Effective mass along ∇x from the ground state's density, in a square lattice with plane group p4mm

In the infinite continuum, H = −∇² + (∇²√ρ)/√ρ has ground state √ρ, where

ρ = 1 + 0.2 C₁ − 0.15 C₂ − 0.15 C₃
C₁ = cos x cos y
C₂ = cos 2x + cos 2y
C₃ = cos 3x + cos 3y

For small k along ∇x the lowest band is φ|k|². Bound φ = m/m*, which is also a mean-field condensate's superfluid fraction at this density.

Bounds are rounded outwards (lower ones down, upper ones up). Percentages come from the printed numbers.

For periodic u, the state √ρ exp(iκ(x + u)) has energy κ²J, where J = ⟨ρ|∇(x + u)|²⟩ is a mean over the cell. The best u is exact to order κ², so φ = min J. Subdividing the cell proves 0.44 ≤ ρ ≤ 1.52, so φ ≥ 0.44. By Cauchy–Schwarz, any conserved current also gives a lower bound. A uniform one gives φ ≥ 1/⟨1/ρ⟩ ≥ 0.93, and straight streamlines (Leggett) the mean of each line's harmonic mean, φ ≥ 0.96. At fixed x, ρ averages to 1 − 0.15 cos 2x − 0.15 cos 3x, so the best u(x) gives the harmonic mean of that, φ ≤ 0.977.

Any u has a residual r = ∇·ρ∇(x + u), and correcting it would lower J by exactly ⟨r (−∇·ρ∇)⁻¹ r⟩. Replacing ρ there by its extremes puts the minimum between J − R/0.44 and J − R/1.52, where R = ⟨r (−∇²)⁻¹ r⟩. These 17 waves are needed, with −∇²f = tf:

wave | t | mean square
f₁ = sin x cos y | 2 | 1/4
f₂ = sin 2x | 4 | 1/2
f₃ = sin 3x | 9 | 1/2
f₄ = sin x | 1 | 1/2
f₅ = sin 2x cos y | 5 | 1/4
f₆ = sin x cos 2y | 5 | 1/4
f₇ = sin 2x cos 2y | 8 | 1/4
f₈ = sin 3x cos y | 10 | 1/4
f₉ = sin x cos 3y | 10 | 1/4
f₁₀ = sin 3x cos 2y | 13 | 1/4
f₁₁ = sin 2x cos 3y | 13 | 1/4
f₁₂ = sin 4x | 16 | 1/2
f₁₃ = sin 4x cos y | 17 | 1/4
f₁₄ = sin x cos 4y | 17 | 1/4
f₁₅ = sin 3x cos 3y | 18 | 1/4
f₁₆ = sin 5x | 25 | 1/2
f₁₇ = sin 6x | 36 | 1/2

∇x·∇C₁ = −f₁, ∇x·∇C₂ = −2 f₂ and ∇x·∇C₃ = −3 f₃. So u = 0 has r = −0.2 f₁ + 0.3 f₂ + 0.45 f₃ and R = 0.2²×(1/4)/2 + 0.3²×(1/2)/4 + 0.45²×(1/2)/9 ≈ 0.02750, giving 0.937 ≤ φ ≤ 0.982, which gains nothing from below. Next vary u in f₁, f₂ and f₃.

−∇·(C₁∇f₁) = (1/2) f₂ + f₇
−∇·(C₂∇f₁) = 2 f₈ + 2 f₉
−∇·(C₃∇f₁) = (1/2) f₅ − (1/2) f₆ + (5/2) f₁₃ + (5/2) f₁₄
−∇·(C₁∇f₂) = f₁ + 3 f₈
−∇·(C₂∇f₂) = 4 f₇ + 4 f₁₂
−∇·(C₃∇f₂) = f₄ + 4 f₁₁ + 5 f₁₆
−∇·(C₁∇f₃) = 3 f₅ + 6 f₁₃
−∇·(C₂∇f₃) = (3/2) f₄ + 9 f₁₀ + (15/2) f₁₆
−∇·(C₃∇f₃) = 9 f₁₅ + 9 f₁₇

With coefficients c₁, c₂ and c₃, J = 1 + 0.1 c₁ − 0.3 c₂ − 0.45 c₃ + 0.5 c₁² + 0.1 c₁c₂ + 2 c₂² + 4.5 c₃². Near its minimum, u = −0.11 f₁ + 0.08 f₂ + 0.05 f₃ has J ≈ 0.97172 and
r = 0.004 f₁ − 0.009 f₂ + 0.02325 f₄ − 0.03825 f₅ + 0.00825 f₆ + 0.07 f₇ − 0.081 f₈ − 0.033 f₉ + 0.0675 f₁₀ + 0.048 f₁₁ + 0.048 f₁₂ − 0.10125 f₁₃ − 0.04125 f₁₄ + 0.0675 f₁₅ + 0.11625 f₁₆ + 0.0675 f₁₇.
Then R ≈ 0.00148 (its largest parts being 18% from f₁₆, 18% from f₄ and 11% from f₈), so 0.9683 ≤ φ ≤ 0.9708. The best u has the symmetry of ∇x·∇ρ, and all such waves up to a cutoff give:

symmetrized waves in u | J ≤ | φ ≥ | φ ≤ | width/(1 − φ) | time
7 with t ≤ 9 | 0.9712 | 0.9688 | 0.9705 | 5.7% | 1 ms
17 with t ≤ 20 | 0.97044 | 0.96944 | 0.97015 | 2.4% | 0.9 ms
40 with t ≤ 50 | 0.969941 | 0.969918 | 0.969934 | 0.053% | 1 ms
89 with t ≤ 113 | 0.96992881 | 0.96992836 | 0.96992868 | 0.0011% | 12 ms

So 1.03100364 ≤ m*/m ≤ 1.03100399. Second order in ρ − 1 gives 1 − 0.02750, which is provably too high, by about 8.6% of 1 − φ.

Changing the modulation gives:

ρ | second order | certified φ
1 + 0.1 C₁ − 0.075 C₂ − 0.075 C₃ | 0.9931 | [0.9929, 0.9930]
1 − 0.1 C₁ + 0.075 C₂ + 0.075 C₃ | 0.9931 | [0.9931, 0.9932]
1 − 0.15 C₂ − 0.15 C₃ | 0.9775 | [0.9764, 0.9765]
1 + 0.2 C₁ − 0.15 C₃ | 0.9838 | [0.9833, 0.9834]
1 + 0.2 C₁ − 0.15 C₂ | 0.9838 | [0.9824, 0.9825]